Kambe's coupling scheme for a Heisenberg magnet on a graph of six sites and ten bonds

Site i has spin sᵢ and spin vector Sᵢ (ħ = 1). Find the lowest eigenvalue E₀, and the fields h at which the magnetization jumps when −hΣᵢ Sᵢᶻ is added, for
  (a) H = 2S₁·S₅ + 2S₁·S₆ + 2S₂·S₅ + 2S₂·S₆ + 2S₃·S₄ + 2S₃·S₅ + 2S₃·S₆ + 2S₄·S₅ + 2S₄·S₆ + S₅·S₆, with spin 1/2 on sites 1, 2, 5 and 6; 1 on sites 3 and 4
  (b) H = 3S₁·S₅ + 3S₁·S₆ + 3S₂·S₅ + 3S₂·S₆ − S₃·S₄ + 3S₃·S₅ + 3S₃·S₆ + 3S₄·S₅ + 3S₄·S₆ + S₅·S₆, with spin 1/2 on sites 1, 2, 3 and 4; 1 on sites 5 and 6
  (c) H = 2S₁·S₅ + 2S₁·S₆ + 2S₂·S₅ + 2S₂·S₆ + 6S₃·S₄ + 2S₃·S₅ + 2S₃·S₆ + 2S₄·S₅ + 2S₄·S₆ + 3S₅·S₆, with all spins 1/2
  (d) H = S₁·S₅ + S₁·S₆ + S₂·S₅ + S₂·S₆ + 4S₃·S₄ + S₃·S₅ + S₃·S₆ + S₄·S₅ + S₄·S₆ + 2S₅·S₆, with spin 5/2 on sites 1 and 2; 1/2 on sites 3, 4, 5 and 6

(a) Let A = S₁ + S₂, B = S₃ + S₄, C = A + B, D = S₅ + S₆, S = C + D. Then
  H = 2S₃·S₄ + S₅·S₆ + 2C·D = B² − C² − (1/2)D² + S² − 19/4.
These squares commute, a group of spin p has the square p(p + 1), and only the triangle rule ties their spins. For each spin of each group, keep the least sum of the terms within it, with the spins of its two parts that reach it:
  For A, spin 0 gives 0; 1 gives 0
  For B, spin 0 gives 0; 1 gives 2; 2 gives 6
  For C, spin 0 from (0, 0) gives 0; 1 from (1, 0) gives −2; 2 from (1, 1) gives 2 − 6 = −4; 3 from (1, 2) gives 6 − 12 = −6
  For D, spin 0 gives 0; 1 gives −1
  For S, spin 0 from (1, 1) gives −2 − 1 = −3; 1 from (2, 1) gives −4 − 1 + 2 = −3; 2 from (3, 1) gives −6 − 1 + 6 = −1; 3 from (3, 1) gives −6 − 1 + 12 = 5; 4 from (3, 1) gives −6 − 1 + 20 = 13

So E₀ = −3 − 19/4 = −31/4, at total spin 0 or 1. Minimizing each square separately would give −71/4, 129% too low. The slopes of the lower convex hull of the last line are the fields: the magnetization jumps to 2 at h = 2, to 3 at h = 6 and to 4 at h = 8.

(b) With the same groups,
  H = −S₃·S₄ + S₅·S₆ + 3C·D = −(1/2)B² − (3/2)C² − D² + (3/2)S² − 5/4.
The least partial sums are
  For A, spin 0 gives 0; 1 gives 0
  For B, spin 0 gives 0; 1 gives −1
  For C, spin 0 from (1, 1) gives −1; 1 from (0, 1) gives −1 − 3 = −4; 2 from (1, 1) gives −1 − 9 = −10
  For D, spin 0 gives 0; 1 gives −2; 2 gives −6
  For S, spin 0 from (2, 2) gives −10 − 6 = −16; 1 from (2, 2) gives −10 − 6 + 3 = −13; 2 from (2, 2) gives −10 − 6 + 9 = −7; 3 from (2, 2) gives −10 − 6 + 18 = 2; 4 from (2, 2) gives −10 − 6 + 30 = 14

So E₀ = −16 − 5/4 = −69/4, at total spin 0. Every square is at its own optimum. The magnetization jumps to 1 at h = 3, to 2 at h = 6, to 3 at h = 9 and to 4 at h = 12.

(c) With the same groups,
  H = 6S₃·S₄ + 3S₅·S₆ + 2C·D = 3B² − C² + (1/2)D² + S² − 27/4.
The least partial sums are
  For A, spin 0 gives 0; 1 gives 0
  For B, spin 0 gives 0; 1 gives 6
  For C, spin 0 from (0, 0) gives 0; 1 from (1, 0) gives −2; 2 from (1, 1) gives 6 − 6 = 0
  For D, spin 0 gives 0; 1 gives 1
  For S, spin 0 from (1, 1) gives −2 + 1 = −1; 1 from (1, 0) gives −2 + 2 = 0; 2 from (1, 1) gives −2 + 1 + 6 = 5; 3 from (2, 1) gives 1 + 12 = 13

So E₀ = −1 − 27/4 = −31/4, at total spin 0. Minimizing each square separately would give −51/4, 65% too low. The magnetization jumps to 1 at h = 1, to 2 at h = 5 and to 3 at h = 8.

(d) With the same groups,
  H = 4S₃·S₄ + 2S₅·S₆ + C·D = 2B² − (1/2)C² + (1/2)D² + (1/2)S² − 9/2.
The least partial sums are
  For A, spin 0 gives 0; 1 gives 0; 2 gives 0; 3 gives 0; 4 gives 0; 5 gives 0
  For B, spin 0 gives 0; 1 gives 4
  For C, spin 0 from (0, 0) gives 0; 1 from (1, 0) gives −1; 2 from (2, 0) gives −3; 3 from (3, 0) gives −6; 4 from (4, 0) gives −10; 5 from (5, 0) gives −15; 6 from (5, 1) gives 4 − 21 = −17
  For D, spin 0 gives 0; 1 gives 1
  For S, spin 0 from (0, 0) gives 0; 1 from (2, 1) gives −3 + 1 + 1 = −1; 2 from (3, 1) gives −6 + 1 + 3 = −2; 3 from (4, 1) gives −10 + 1 + 6 = −3; 4 from (5, 1) gives −15 + 1 + 10 = −4; 5 from (6, 1) gives −17 + 1 + 15 = −1; 6 from (6, 0) gives −17 + 21 = 4; 7 from (6, 1) gives −17 + 1 + 28 = 12

So E₀ = −4 − 9/2 = −17/2, at total spin 4. Minimizing each square separately would give −51/2, 200% too low. The magnetization jumps to 5 at h = 3, to 6 at h = 5 and to 7 at h = 8.